The saturation field of the Hubbard model with exchange on the simple cubic lattice

Spin-½ electrons move on an infinite three-dimensional lattice. The bond vectors, in the lattice basis, are (1,0,0), (0,1,0), (0,0,1). Each site has six bonds.

  H = Σ_bonds [−t T_ij + J S_i·S_j] + Σ_sites (U/2) q_i²,

with T_ij = Σ_σ (c†_iσ c_jσ + h.c.), q_i = n_i − 1 and S_i the spin at i. Here t = 1, J = 1 and U = 8. There is n = 1 electron per site. A field adds −ω times the total Sᶻ. What is the least ω = ω_c at which the state with all spins up is a ground state?

Bounds are rounded outwards (lower ones down, upper ones up), and Lanczos's values of Δ up. Percentages come from the printed bounds.

A lower bound on ω_c. The polarized state cannot hop, and is an eigenstate of H with energy 0.75 per site. If one flipped spin changes H by Δ, a dilute gas of them wins for ω < −Δ. Apply S⁻_i, summed over the cells R with phase exp(ik·R) at k = (π, π, π). Lanczos's recursion from this state has the diagonal elements −6, 5.25, 5, 5, 5 and squared couplings 24, 36, 340/9, 308/9. Two vectors give Δ = −0.375 − √(2025/64 + 24) ≤ −7.8342, and further ones −8.2305, −8.3560 and −8.3965.
A larger basis has every configuration, up to translation, that H reaches in a few steps from a flip within one site. With 129 of them, the lowest Δ is about 0.000 at k = (0, 0, 0), −1.611 at (0, 0, π/2), −3.032 at (0, 0, π), −4.498 at (0, π, π/2), −5.804 at (0, π, π), −6.578 at (2π/3, 2π/3, 2π/3) and −8.399 at (π, π, π). At k = (π, π, π) the proved bounds are:
steps | configurations | ω_c is at least
1 | 7 | 7.8342
2 | 25 | 8.2305
3 | 63 | 8.3567
4 | 129 | 8.3985
6 | 377 | 8.4177
8 | 833 | 8.4200
The flip can also fall apart. A hole at k = (π, π, π) changes H by at most −3.5000, and a distant down electron at k = (0, 0, 0) by at most −3.5000, so ω_c ≥ 7, which is no better.

An upper bound. Spread the terms of one cell of H − ωSᶻ over equivalent places in a cluster operator h. The whole is then a positive sum of symmetric copies of h, so if all spins up is lowest in each, it is an exact ground state. The table has the least ω for which this was proved, with each type of term's total shared equally and with the shares optimized. Sites are named by position, so 100 is the site at (1,0,0).
row | sites | bonds | equal weights | optimized | excess over 8.42 | seconds
(a) | 000 001 | 1 | 13.281 | 13.281 | 58% | <0.1
(b) | 000 001 010 | 2 | 13.732 | 12.085 | 44% | 0.1
(c) | 000 001 010 011 | 4 | 11.557 | 11.557 | 37% | 0.1
(d) | 000 001 010 100 | 3 | 15.368 | 11.396 | 35% | 0.1
(e) | 000 001 010 011 100 | 5 | 12.681 | 11.065 | 31% | 0.6
(f) | 001 010 011 012 021 | 4 | 17.241 | 10.929 | 30% | 0.2
(g) | 000 001 010 011 100 101 | 7 | 11.781 | 10.783 | 28% | 1
(h) | 001 010 011 012 021 111 | 5 | 19.170 | 10.584 | 26% | 0.6
(i) | 000 001 010 011 100 101 110 | 9 | 11.346 | 10.599 | 26% | 2
(j) | 011 101 110 111 112 121 211 | 6 | 21.103 | 10.314 | 22% | 2

Row (a), with sites numbered from 1 as listed, has bonds 12. At ω = 13.29, take
  h = −3 T_12 + 3 S_1·S_2 + 4(q_1² + q_2²)/2 − 13.29(Sᶻ_1 + Sᶻ_2)/2.
All spins up has −5.895. With Sᶻ lower by ½, 1, 3/2, … the lowest levels exceed that by about 1.57, 0.005, 8.22, 13.29. So ω_c ≤ 13.29. The table's 13.281 has a separate certificate, not shown, with less rounded coefficients.

Row (b) has bonds 12 13. At ω = 12.09, take
  h = −3(T_12 + T_13)/2 + 3(S_1·S_2 + S_1·S_3)/2 + 3.271 q_1² + 0.729(q_2² + q_3²)/2 − 6.044 Sᶻ_1 − 6.046(Sᶻ_2 + Sᶻ_3)/2.
All spins up has −5.295. The levels exceed that by about 0.59, 0.002, 1.61, 2.56, 8.90, 12.09. So ω_c ≤ 12.09. The table's 12.085 has a separate certificate.

Row (g) has bonds 12 13 15 24 26 34 56. At ω = 10.79, take
  h = −1.213 T_12 − 1.636(T_13 + T_15 + T_24 + T_26)/4 − 0.151(T_34 + T_56)/2 + 4.608 S_1·S_2 − 1.507(S_1·S_3 + S_1·S_5 + S_2·S_4 + S_2·S_6)/4 − 0.101(S_3·S_4 + S_5·S_6)/2 + 2.426(q_1² + q_2²)/2 + 1.574(q_3² + q_4² + q_5² + q_6²)/4 − 10.962(Sᶻ_1 + Sᶻ_2)/2 + 0.172(Sᶻ_3 + Sᶻ_4 + Sᶻ_5 + Sᶻ_6)/4.
All spins up has −4.645. The levels exceed that by about 0.19, 0.001, 0.20, 0.002, 0.25, 0.01, 0.29, 0.03, 0.44, 0.12, 7.01, 10.79. So ω_c ≤ 10.79. The table's 10.783 has a separate certificate.

Row (h) has bonds 13 23 34 35 36. At ω = 10.59, take
  h = −3(T_13 + T_23 + T_34 + T_35 + T_36)/5 + 3(S_1·S_3 + S_2·S_3 + S_3·S_4 + S_3·S_5 + S_3·S_6)/5 + 1.104(q_1² + q_2² + q_4² + q_5² + q_6²)/5 + 2.896 q_3² − 5.297(Sᶻ_1 + Sᶻ_2 + Sᶻ_4 + Sᶻ_5 + Sᶻ_6)/5 − 5.293 Sᶻ_3.
All spins up has −4.545. The levels exceed that by about 0.21, 0.001, 0.59, 0.70, 1.32, 1.46, 2.10, 2.26, 2.91, 3.08, 8.77, 10.59. So ω_c ≤ 10.59. The table's 10.584 has a separate certificate.

Row (j) is best, and equal weights reach only 11.346. Result: 8.42 ≤ ω_c ≤ 10.314. So no larger complex can lie more than 1.894 per flip below the best of the trial states. The upper bound comes from row (j), by a separate certificate that is not shown.